Ground-state bootstrap of a soft mode with two components

On the whole of ℝ², with ħ = 1, H = ½(p_x² + p_y²) + V and
  V = 0.25(x² + y²) + 0.25(x² + y²)² + x²y² + 0.1(x² + y²)³.
Bound the ground energy E₀ on both sides.

Bounds, including derived ones, are rounded outwards (lower ones down, upper ones up). Widths, growth factors and percentages come from the printed numbers, and keep two significant digits.

Expanded, V = 0.1x⁶ + 0.3x⁴y² + 0.3x²y⁴ + 0.1y⁶ + 0.25x⁴ + 1.5x²y² + 0.25y⁴ + 0.25x² + 0.25y². The ground state is invariant under y → −y, x → −x and (x, y) → (y, x). The partial derivatives of V are
  V_x = 0.6x⁵ + 1.2x³y² + 0.6xy⁴ + x³ + 3xy² + 0.5x
  V_y = 0.6x⁴y + 1.2x²y³ + 0.6y⁵ + 3x²y + y³ + 0.5y
Stationarity, ⟨[H, O]⟩ = 0, gives
  O = xp_x: ⟨p_x²⟩ = 0.6⟨x⁶⟩ + 1.2⟨x⁴y²⟩ + 0.6⟨x²y⁴⟩ + ⟨x⁴⟩ + 3⟨x²y²⟩ + 0.5⟨x²⟩
So E₀ = ⟨ε⟩, with ε = 0.4x⁶ + 1.2x⁴y² + 1.2x²y⁴ + 0.4y⁶ + 0.75x⁴ + 4.5x²y² + 0.75y⁴ + 0.5x² + 0.5y².

Every state has ⟨O†O⟩ ≥ 0, and the ground state also has ⟨O†[H, O]⟩ ≥ 0, as O cannot lower its energy. For O = ∂_x + W, with a polynomial W, these are ⟨P⟩ ≥ 0 and ⟨N⟩ ≥ 0, where
  P = xV_x + W² − W_x, N = ½V_xx − 2WV_x + 0.5|∇W|², and likewise in the other variables.

From below:
  O = ∂_x + 1.33x + 0.27x³ + 0.559xy²: P₁ = 0.6729x⁶ + 1.50186x⁴y² + 0.912481x²y⁴ + 1.7182x⁴ + 4.48694x²y² + 1.4589x² − 0.559y² − 1.33
  O = ∂_y + 1.33y + 0.559x²y + 0.27y³: P₂ = 0.912481x⁴y² + 1.50186x²y⁴ + 0.6729y⁶ + 4.48694x²y² + 1.7182y⁴ − 0.559x² + 1.4589y² − 1.33
  ε − 0.5P₁ − 0.5P₂ = 0.06355x⁶ − 0.0071705x⁴y² − 0.0071705x²y⁴ + 0.06355y⁶ − 0.1091x⁴ + 0.01306x²y² − 0.1091y⁴ + 0.05005x² + 0.05005y² + 1.33
This equals 1.33 + Σ vᵀGv, where the positive pivots of G's Gaussian elimination show that it is a sum of squares:
  v = (xy², x³, x), G = [0.0088295, −0.00758525, 0.00353; −0.00758525, 0.06355, −0.05455; 0.00353, −0.05455, 0.05005], pivots ≈ 0.0088, 0.057, 0.0021
  v = (y³, x²y, y), G = [0.06355, −0.008, −0.05455; −0.008, 0.008, 0.003; −0.05455, 0.003, 0.05005], pivots ≈ 0.064, 0.0070, 0.0011
Hence E₀ ≥ 1.33.

From above:
  O = ∂_x + 2.4x: N₃ = −2.88x⁶ − 5.76x⁴y² − 2.88x²y⁴ − 3.3x⁴ − 12.6x²y² + 0.3y⁴ − 0.9x² + 1.5y² + 3.13
  O = ∂_y + 2.4y: N₄ = −2.88x⁴y² − 5.76x²y⁴ − 2.88y⁶ + 0.3x⁴ − 12.6x²y² − 3.3y⁴ + 1.5x² − 0.9y² + 3.13
  −ε − 0.2N₃ − 0.2N₄ = 0.176x⁶ + 0.528x⁴y² + 0.528x²y⁴ + 0.176y⁶ − 0.15x⁴ + 0.54x²y² − 0.15y⁴ − 0.62x² − 0.62y² − 1.252
This equals −1.95 + 0.596x²y² + Σ vᵀGv:
  v = (y², x², 1), G = [0.346, 0.344, −0.4855; 0.344, 0.346, −0.485; −0.4855, −0.485, 0.698], pivots ≈ 0.35, 0.0040, 0.015
  v = (x³, x), G = [0.176, −0.248; −0.248, 0.35], pivots ≈ 0.18, 5.5×10⁻⁴
  v = (y³, x²y, y), G = [0.176, 0.264, −0.248; 0.264, 0.528, −0.372; −0.248, −0.372, 0.351], pivots ≈ 0.18, 0.13, 0.0015
Hence E₀ ≤ 1.95.

From above:
  O = ∂_x + 1.1x³ + 2.4xy²: P₅ = 1.81x⁶ + 6.48x⁴y² + 6.36x²y⁴ + x⁴ + 3x²y² − 2.8x² − 2.4y²
  O = ∂_x + 2x + 0.2xy²: N₆ = −0.24x⁶y² − 0.48x⁴y⁴ − 0.24x²y⁶ − 2.4x⁶ − 5.2x⁴y² − 3.6x²y⁴ − 2.5x⁴ − 10.32x²y² + 0.32y⁴ − 0.5x² + 1.9y² + 2.25
  O = ∂_y + 2.4x²y + 1.1y³: P₇ = 6.36x⁴y² + 6.48x²y⁴ + 1.81y⁶ + 3x²y² + y⁴ − 2.4x² − 2.8y²
  O = ∂_y + 2y + 0.2x²y: N₈ = −0.24x⁶y² − 0.48x⁴y⁴ − 0.24x²y⁶ − 3.6x⁴y² − 5.2x²y⁴ − 2.4y⁶ + 0.32x⁴ − 10.32x²y² − 2.5y⁴ + 1.9x² − 0.5y² + 2.25
  −ε − 0.22P₅ − 0.36N₆ − 0.22P₇ − 0.36N₈ = 0.1728x⁶y² + 0.3456x⁴y⁴ + 0.1728x²y⁶ + 0.0658x⁶ − 0.8568x⁴y² − 0.8568x²y⁴ + 0.0658y⁶ − 0.1852x⁴ + 1.6104x²y² − 0.1852y⁴ + 0.14x² + 0.14y² − 1.62
This equals −1.62 + Σ vᵀGv:
  v = (x³, x), G = [0.0658, −0.0926; −0.0926, 0.14], pivots ≈ 0.066, 0.0097
  v = (y³, y), G = [0.0658, −0.0926; −0.0926, 0.14], pivots ≈ 0.066, 0.0097
  v = (x³y + xy³, xy), G = [0.1728, −0.4284; −0.4284, 1.6104], pivots ≈ 0.17, 0.55
Hence E₀ ≤ 1.62.

Give weight 1 to x and y and weight 3 to each momentum. Both conditions, for all O up to a total weight, and stationarity, for products of two such O, form a semidefinite program in the moments. Its least and greatest ⟨H⟩ bound E₀, and its duals are checked exactly. The width between the bounds is relative to the zero-point energy, E₀ − min V ≈ 1.35.

constraints | free moments | lower | upper | width | seconds
⟨V⟩ with position moments only | 5 | 0 | none | — | 0.03
weight 3, without ⟨O†[H, O]⟩ ≥ 0 | 5 | 1.331 | none | — | 0.03
weight 3 (12 operators) | 7 | 1.331 | 1.66 | 0.24 | 0.06
weight 4 (21 operators) | 12 | 1.3408 | 1.3483 | 0.0056 | 0.1
weight 5 (33 operators) | 18 | 1.34613 | 1.346386 | 1.9×10⁻⁴ | 0.1
weight 6 (51 operators) | 24 | 1.3462987 | 1.3463055 | 5.0×10⁻⁶ | 0.2
weight 7 (75 operators) | 33 | 1.34630215 | 1.34630217 | 1.5×10⁻⁸ | 0.5

Trial states give E₀ ≤ 1.359 (Hartree product) and E₀ ≤ 1.34630217 (44 oscillator states a variable). The bootstrap's upper bound passes the first at weight 4.

With constraints left out at weight 5, each bound's distance from the opposite end of the best interval, [1.34630215, 1.34630217], grows by the factor in brackets:

restriction | lower | upper
momenta appear in no product | 1.3450 (×7.6) | 1.53 (×2200)
no O above weight 3 mixes variables | 1.3451 (×7.0) | 1.430 (×1000)
⟨O†O⟩ only without momenta | 0.98 (×2100) | 1.391 (×530)
⟨O†[H, O]⟩ ≥ 0 only to weight 4, stationarity kept | 1.34613 (×1.0) | 1.3479 (×19)
⟨O†O⟩ only to weight 4 | 1.3417 (×27) | 1.34721 (×11)

The same constraints bound other means. The further columns are uncertified.

mean of | certified at weight 5 | a loose optimum at weight 3, without ⟨O†[H, O]⟩ ≥ 0 | Hartree product state
x² | [0.29038, 0.29074] | 0.2937 | 0.28
x²y² | [0.07398, 0.07449] | 0.070 | 0.081
x⁴ | [0.23525, 0.23567] | 0.2578 | 0.22
p_x² | [0.87957, 0.87995] | 0.87 | 0.89

The loose optimum has ⟨x⁴⟩/⟨x²⟩² = 2.99, while the true ratio is in [2.783, 2.795]. O = x − 0.06x³ − 0.1xy² has zero mean, ⟨O[H, O]⟩ ≤ 0.4266 and ⟨O²⟩ ≥ 0.2495, so E₁ − E₀ ≤ 1.710 (diagonalization gives 1.708). A Gaussian with variances 0.28 and 0.28 gives E₀ ≤ 1.3735, above the best upper bound by 2.0% of the zero-point energy.